# Turning a rounded numerical certificate into a proof: 4 electrons in 3 orbitals of the nitrate ion

The nitrate ion (NO₃⁻, SMILES O=[N+]([O-])[O-], with its heavy atoms numbered from the left). Bond lengths in Å: O1–N, N–O3, N–O4 1.24. We keep 4 electrons in 3 delocalized RHF/cc-pVDZ orbitals, named by their main parts, and freeze the other 28. Filled in the mean field: 1 = π(O1–N) + π(N–O3), 2 = π(O1–N) − π(N–O3). Empty: 3 = p(O1) − p(N) + p(O3) + p(O4).

H = Σ h_pq E_pq + ½ Σ (pq|rs) (E_pq E_rs − δ_qr E_ps), where E_pq = a†_p↑ a_q↑ + a†_p↓ a_q↓. It is defined by these rounded integrals, in units of 10 millihartree, with h_pq = h_qp and (pq|rs) = (qp|rs) = (rs|pq). Any others are zero.
h11 = −162, h22 = −145, h33 = −113
(11|11) = 47, (11|22) = 46, (11|33) = 47, (22|22) = 50, (22|33) = 41, (33|33) = 53
(12|12) = 18, (13|13) = 11, (23|23) = 9
(11|13) = −1, (22|13) = 7, (33|13) = −8
(12|23) = 12

Proved bounds are rounded outwards, and the gaps between them come from the printed numbers. Means, estimates and other approximate numbers below are rounded one at a time, so a list of them can miss its exact total in the last digit, and one that shows as zero may just be small.

Let E be the lowest energy of 4 electrons with total spin 0. A numerical solver can find a sum of squares that nearly equals H − L, but its output is inexact, so it proves nothing as it stands. The aim is to repair it while giving up as little of L as possible. We keep very few digits here, so that the cost of each step shows.

## A trial state

H is small enough to diagonalize numerically, so we use the ground state and its energy to choose a short trial state, allowing up to nine configurations and 30 determinants in all. For an upper bound, mix these configurations, where |↑2↓⟩ means a†_1↑ a†_2↑ a†_2↓ a†_3↓ acting on the vacuum, and so on:
φ1 = |220⟩
φ2 = |022⟩
φ3 = |202⟩
φ4 = |↑2↓⟩ − |↓2↑⟩
The determinant |220⟩ has the energy −2·162 − 2·145 + 47 + 50 + 4·46 − 2·18 = −369. By the Slater–Condon rules, the lower triangle of ⟨φi|H + 369|φj⟩ is
φ1: 0
φ2: 11, 102
φ3: 9, 18, 85
φ4: 2, −12, −24, 118
Take ψ = 20 φ1 − 2 φ2 − 2 φ3 − φ4. Then ⟨ψ|H + 369|ψ⟩ = −814 and ⟨ψ|ψ⟩ = 410, so E ≤ −369 − 814/410 ≤ −370.98.

## The solver's answer

Let e_pqrs = E_pq E_rs − δ_qr E_ps, n_p = E_pp and T_pq = E_pq + E_qp, with numbers in place of subscripts, as in e1123, let N count the electrons, and let S² be the square of their total spin. P_pp = a_p↓ a_p↑ and P_pq = a_q↓ a_p↑ + a_p↓ a_q↑ remove singlet pairs. R_pq = (√2 a_q↑ a_p↑, a_q↓ a_p↑ + a_q↑ a_p↓, √2 a_q↓ a_p↓) removes a triplet pair. S_pq = ½ a_p† σ a_q, with σ the Pauli matrices, is a spin vector. Products of vectors are summed over their components. We give the solver a small penalty, refined over three runs, that favours using fewer operators. The solver says that H − L ≈ Σ G_XY X†Y + Z, with L = −370.99, where
Z = (N − 4)(−45.4 + 30.4 n1 − 7.6 n2 + 35.2 n3 − 5.7 T13) + 12 S²
vanishes on the states in question. G should be positive semidefinite, which would make the first part a sum of squares. It has these blocks, shown by their lower triangles.

Block 1:
P11†: 4.2
P22†: 18.7, 83.3
P33†: 2, 8.8, 0.9
P13†: 2.5, 11.3, 1.2, 1.5

Block 2:
P12†: 29.3
P23†: 12.7, 19.4

Block 3:
R13†: 0.1

Block 4:
n1: 0.1
E13: 1.2, 28.3
E31: 0.1, 2.7, 0.3
n3: −0.1, −1.3, −0.1, 0.1

Block 5:
E12: 0.4
E21: −0.4, 0.3
E23: 0.8, −0.7, 1.5
E32: 0.1, −0.1, 0.1, 0

Block 6:
S11: 0.1
S13: −1.2, 28.1
S22: 0, 0.2, 0
S31: 0.1, −2.5, 0, 0.2
S33: −0.1, 3, 0, −0.3, 0.3

## What is wrong with it

First, the identity isn't exact. To find the error ε = H − L − Z − Σ G X†Y, put everything in normal order, using
P_pr†P_qs = e_pqrs + e_psrq, halved for each P with two equal indices
R_pr†R_qs = e_pqrs − e_psrq
E_qp†E_rs = e_pqrs + δ_qr E_ps
S_qp†S_rs = ¾ δ_qr E_ps − ¼ e_pqrs − ½ e_psrq
The adjoints of P and R give the same two-electron terms, along with one-electron terms and constants from their commutators. An operator and its adjoint have the same mean in a real state, so we count them together. For example, here are a few coefficients in H, less those in Z and in each block that has them:
e1113: −2 + 11.4 − 5 − 2.6 − 1.65 = 0.15
e1133: 47 − 59.6 − 1.5 − 0.1 + 0.2 + 14.1 = 0.1
e1313: 11 − 2 − 5.4 − 3.75 = −0.15
e1331: 11 + 12 − 1.5 + 0.1 − 28.6 + 6.975 = −0.025
e3333: 26.5 − 26.2 − 0.45 − 0.1 + 0.225 = −0.025
Altogether,
ε = −0.01 − 0.025 E11 + 0.05 E13 + 0.2 E22 − 0.1 E33 − 0.025 e1111 + 0.15 e1113 − 0.1 e1122 + 0.1 e1133 + 0.1 e1212 − 0.15 e1313 + 0.1 e1322 − 0.025 e1331 − 0.15 e1333 − 0.05 e2222 + 0.1 e2332 − 0.025 e3333

Second, an optimal G has eigenvalues at zero, and rounding pushes some of them below it. The blocks' lowest eigenvalues, rounded down and checked exactly, are −0.065, 10.719, 0.1, −0.003, −0.066 and −0.058.

## The crudest repair

The mean of each E is at most 2 in size, and that of each e at most 4. Adding up the sizes of the coefficients gives ε ≥ −0.01 − 2·0.375 − 4·1.075 = −5.06. A block whose lowest eigenvalue is −η is at least −η Σ X†X, and each X†X is at most its largest eigenvalue:
block 1: Σ X†X ≤ 1 + 1 + 1 + 2 = 5
block 4: Σ X†X ≤ 4 + 2 + 2 + 4 = 12
block 5: Σ X†X ≤ 2 + 2 + 2 + 2 = 8
block 6: Σ X†X ≤ 0.75 + 1.5 + 0.75 + 1.5 + 0.75 = 5.25
So E ≥ −370.99 − 5.06 − 5·0.065 − 12·0.003 − 8·0.066 − 5.25·0.058 = −377.2435.

## Using the number of pairs

That allows every term of ε to be as bad as the limits of 2 and 4 permit, all at once, although its mean in ψ is only about −0.21. A better way is to treat ε like a Hamiltonian. For a fixed number of particles it is a constant plus a sum over pairs, with its one-particle part shared among each particle's partners. So it is at least that constant, plus the number of singlet pairs times the lowest singlet eigenvalue of that two-particle matrix, and the same for triplets. Here the electrons form 3 singlet and 3 triplet pairs, and the 2 holes 1 and 0. With the eigenvalues rounded down,
by electrons, ε ≥ −0.01 − 3·0.26 − 3·0.114 = −1.132
by holes, ε ≥ −0.21 − 0.298 = −0.508

The same method applies to the sum of the terms −η Σ X†X, whose mean in ψ is about −0.30. By electrons, it is at least −0.325 − 3·0.179 + 3·0.015 = −0.817. By holes, it is at least −0.024 − 0.455 = −0.479. So E ≥ −370.99 − 0.508 − 0.479 = −371.977.

## Letting the pair blocks absorb the errors

An error only matters in the directions where G is nearly zero. Elsewhere G can absorb it for nothing. The blocks of P and R are themselves a two-particle matrix for electrons, and those of their adjoints are one for holes. So add ε, and the terms −η Σ X†X of all the other blocks, to one of these before taking its lowest eigenvalues.
With blocks 1, 2 and 3, by holes, the sum is at least −0.234 − 0.526 = −0.76.
So E ≥ −370.99 − 0.76 = −371.75.

## Raising only the cheap diagonal entries

Adding η to every diagonal entry of a block costs η times the mean of Σ X†X. It may be cheaper to raise only the entries that its negative directions need, and among those to prefer an X†X with a small mean in ψ.
In block 4 the means are about 3.95, 0.03, 1.96 and 0.08. Adding 0.01 for n3 makes it positive.
In block 5 the means are about 0.02, 0.02, 0.02 and 1.96. Adding 0.17 for E12, 0.19 for E21 and 0.04 for E32 makes it positive.
In block 6 the means are about 0.00, 0.01, 0.00, 1.46 and 0.00. Adding 0.04 for S22, 0.04 for S31 and 0.11 for S33 makes it positive.
With these in place of the terms in η, the sum by holes is at least −0.25 − 0.541 = −0.791. So E ≥ −370.99 − 0.791 = −371.781.

## Writing out the squares instead

Another way to make a block positive is to write it as explicit squares. Complete the square on its largest diagonal entry, round the coefficients, and repeat until only rounding errors are left. Squares are positive however they are rounded, and what is left of the block joins ε.
block 4: 28.3|E13 + 0.04 n1 + 0.1 E31 − 0.05 n3|²
block 5: 1.5|E23 + 0.53 E12 − 0.47 E21 + 0.07 E32|²
block 6: 28.1|S13 − 0.04 S11 + 0.01 S22 − 0.09 S31 + 0.11 S33|²
With no terms in η, the sum by holes is then at least −0.22132 − 0.65 = −0.87132. So E ≥ −370.99 − 0.87132 = −371.86132.

## What each repair costs

| repair | loss from L, in millihartree |
| --- | --- |
| adding up the sizes | 62.5 |
| counting pairs | 9.87 |
| absorbing the errors | 7.60 |
| raising only the cheap entries | 7.91 |
| writing out the squares | 8.71 |

## Result

So −371.75 ≤ E ≤ −370.98 is proved for this Hamiltonian. The window is 0.77 wide (about 7.7 millihartree). Diagonalizing in floating point gives E ≈ −370.99, which isn't part of the proof.